Jaynes–Cummings–Hubbard model on the stacked kagome lattice at filling 1/2

Each site of the infinite stacked kagome lattice (kagome layers directly above one another) holds any number of photons a, and one two-level atom with lowering operator σ, so that n = a†a + σ†σ counts excitations. A site has 4 in-plane bonds and 2 interlayer bonds.
H = −Σ_in-plane K_ij − Σ_interlayer K_ij + Σ u_i, with K_ij = a_i†a_j + h.c. and u = −60(a†σ + σ†a).
Bound e, the lowest energy per site at mean density ⟨n⟩ = 1/2.

Bounds and percentage ranges are rounded outwards (lower ends down, upper ends up), and the tail's coefficients down. Gaps and other percentages come from the printed numbers.

Anderson's bound writes H as a sum of overlapping cluster Hamiltonians h, each at least its lowest level. A chemical potential handles the density: replacing u by v = u + 60n shifts e by 30. Each h conserves N = Σ n, so small N can be diagonalized (levels at or near the minimum are rounded down, to certified floors). For the tail of large N, h is bounded by a sum of one-site floors, since ±K_ij ≤ n_i + n_j, and a tangent to the lower polariton, −60√n, gives u ≥ −67/2 − (1800/67)n.
An in-plane bond has h = −K₁₂ + (1/6)(v₁ + v₂). On |σ, σ⟩, |a, σ⟩, |a, a⟩, |aσ, 0⟩, |a², 0⟩ (symmetrized) it is [20, −10√2, 0, 0, 0; −10√2, 20, −10√2, −1, 0; 0, −10√2, 20, 0, −2; 0, −1, 0, 20, −10√2; 0, 0, −2, −10√2, 20]. For N = 0…2 the lowest levels are 0, −0.5125, −0.242. For whole n the floor is (303/67)n − 67/12 ≥ 4.4n − 67/12 on each end, so h ≥ 4.4N − 67/6, which is at least 2.0333 from N = 3 on.
An interlayer bond has the same h as an in-plane bond.
So e ≥ −30 + 2 × (−0.5125) − 0.5125 ≥ −31.538.

For the star of bonds around a site, let h be 0.49u + 29.8n at the centre, plus the mean of 0.34u + 20.5n − 2K over its 4 in-plane neighbours, plus the mean of 0.17u + 10.2n − K over its 2 interlayer neighbours. For N = 0…7 the lowest levels are 0, −0.45, −0.652, −0.75, −0.7657, −0.698, −0.521, 0.046, and none is below 2.602 from there to N = 14. For whole n the floor is 13.635n − 16.415 ≥ 2.3n − 16.415 on the centre, 2.3414n − 2.8475 ≥ 2.3n − 2.8475 on each of 4 tips and (776/335)n − 2.8475 ≥ 2.3n − 2.8475 on each of 2 tips, so h ≥ 2.3N − 33.5, which is at least 1 from N = 15 on. The stars add up to H with u replaced by u + 60.5n, so e ≥ −30.25 − 0.7657 ≥ −31.016.

Trial states bound e from above. The best Gutzwiller product of one-site states that was found has probabilities P(0), P(1), … ≈ 0.503, 0.494, 0.003, <0.001, … with |⟨a⟩| = 0.41 and |⟨σ⟩| = 0.37. From its unrounded amplitudes, on-site energy −29.877 and hopping −0.986 give e ≤ −30.863. Products of clusters of 2 sites, holding 1/2 of the interlayer bonds, give −30.870. Those of 3 sites, holding 1/2 of the in-plane bonds, give −30.878.

In the table, a cluster's bonds first have equal weights within a class, each with its share of its ends. Then each u, n and bond gets its own weight. The chemical potential is optimized for every entry. Sectors up to the listed N (lower for a row's smaller clusters) are certified one by one, on symmetric states, which hold the lowest level by Perron–Frobenius. A star's rim is the bonds among its tips. Gaps from the reweighted bounds to −30.878 are relative to T = 1.00, the size of the hopping energy in the cluster product.
clusters | sites | N ≤ | states in the largest sector | e ≥ (equal) | e ≥ (reweighted) | gap | seconds
bonds | 2, 2 | 18 | 37 | −31.538 | −31.538 | 66% | 0.2
pairs of adjacent bonds of one class | 3, 3 | 5 | 56 | −31.174 | −31.174 | 30% | 0.3
triangles + interlayer bonds | 3, 2 | 5 | 22 | −31.270 | −31.264 | 39% | 0.09
4-rings | 4 | 6 | 161 | −31.206 | −31.206 | 33% | 0.2
stars | 7 | 15 | 84946 | −31.005 | −31.004 | 13% | 42
stars with their rims | 7 | 15 | 183100 | −31.028 | −31.003 | 13% | 140

Once averaged over the lattice's symmetries, a state has the same ⟨n⟩, ⟨u⟩ and ⟨K⟩ throughout each class, and reweighting exploits that. The optimum of the equally weighted stars with their rims has these uncertified averages:
part | averages | its best share of the class's u or K
α: 1 site of degree 6 | ⟨n⟩ = 0.50, ⟨u⟩ = −29.92 | 0.48
β: 4 sites of degree 2 | ⟨n⟩ = 0.50, ⟨u⟩ = −29.96 | 0.35
γ: 2 sites of degree 1 | ⟨n⟩ = 0.50, ⟨u⟩ = −29.59 | 0.17
4 in-plane bonds α–β | ⟨K⟩ = 0.35 | 0.95
2 interlayer bonds α–γ | ⟨K⟩ = 0.39 | 1.00
2 in-plane bonds β–β | ⟨K⟩ = 0.44 | 0.05
After reweighting, ⟨u⟩ = −29.87 on sites, ⟨K⟩ = 0.38 on in-plane bonds and ⟨K⟩ = 0.38 on interlayer bonds. Leaving the weights of n, of u or of the bonds unoptimized gives −31.007, −31.007 or −31.028. With all weights free, also making equivalent sites agree on every P(n) up to n = 4 adds nothing visible. At the reweighted optimum (−31.003) the 7-site cluster has N = 3 and 4 with weights 0.50 and 0.50, and P(n) ≈ 0.503, 0.494, 0.003, <0.001, … on a site of degree 6, against 0.503, 0.494, 0.003, <0.001, … in the cluster product. Thus −31.003 ≤ e ≤ −30.878, and the Gutzwiller bound is too high by 1.5% to 14% of T.

With the hopping scaled by s, using reweighted pairs of adjacent bonds of one class:
s | e ≥ | Gutzwiller e ≤
1/4 | −30.273 | −30.194
1/2 | −30.560 | −30.402
3/4 | −30.860 | −30.624
5/4 | −31.501 | −31.118
3/2 | −31.840 | −31.389
2 | −32.553 | −31.984
As e is concave in s, the true hopping energy at s = 1 is at least (−32.553 + 30.878)/1 = −1.675 and at most (−30.878 + 30.273)/0.75 < −0.806.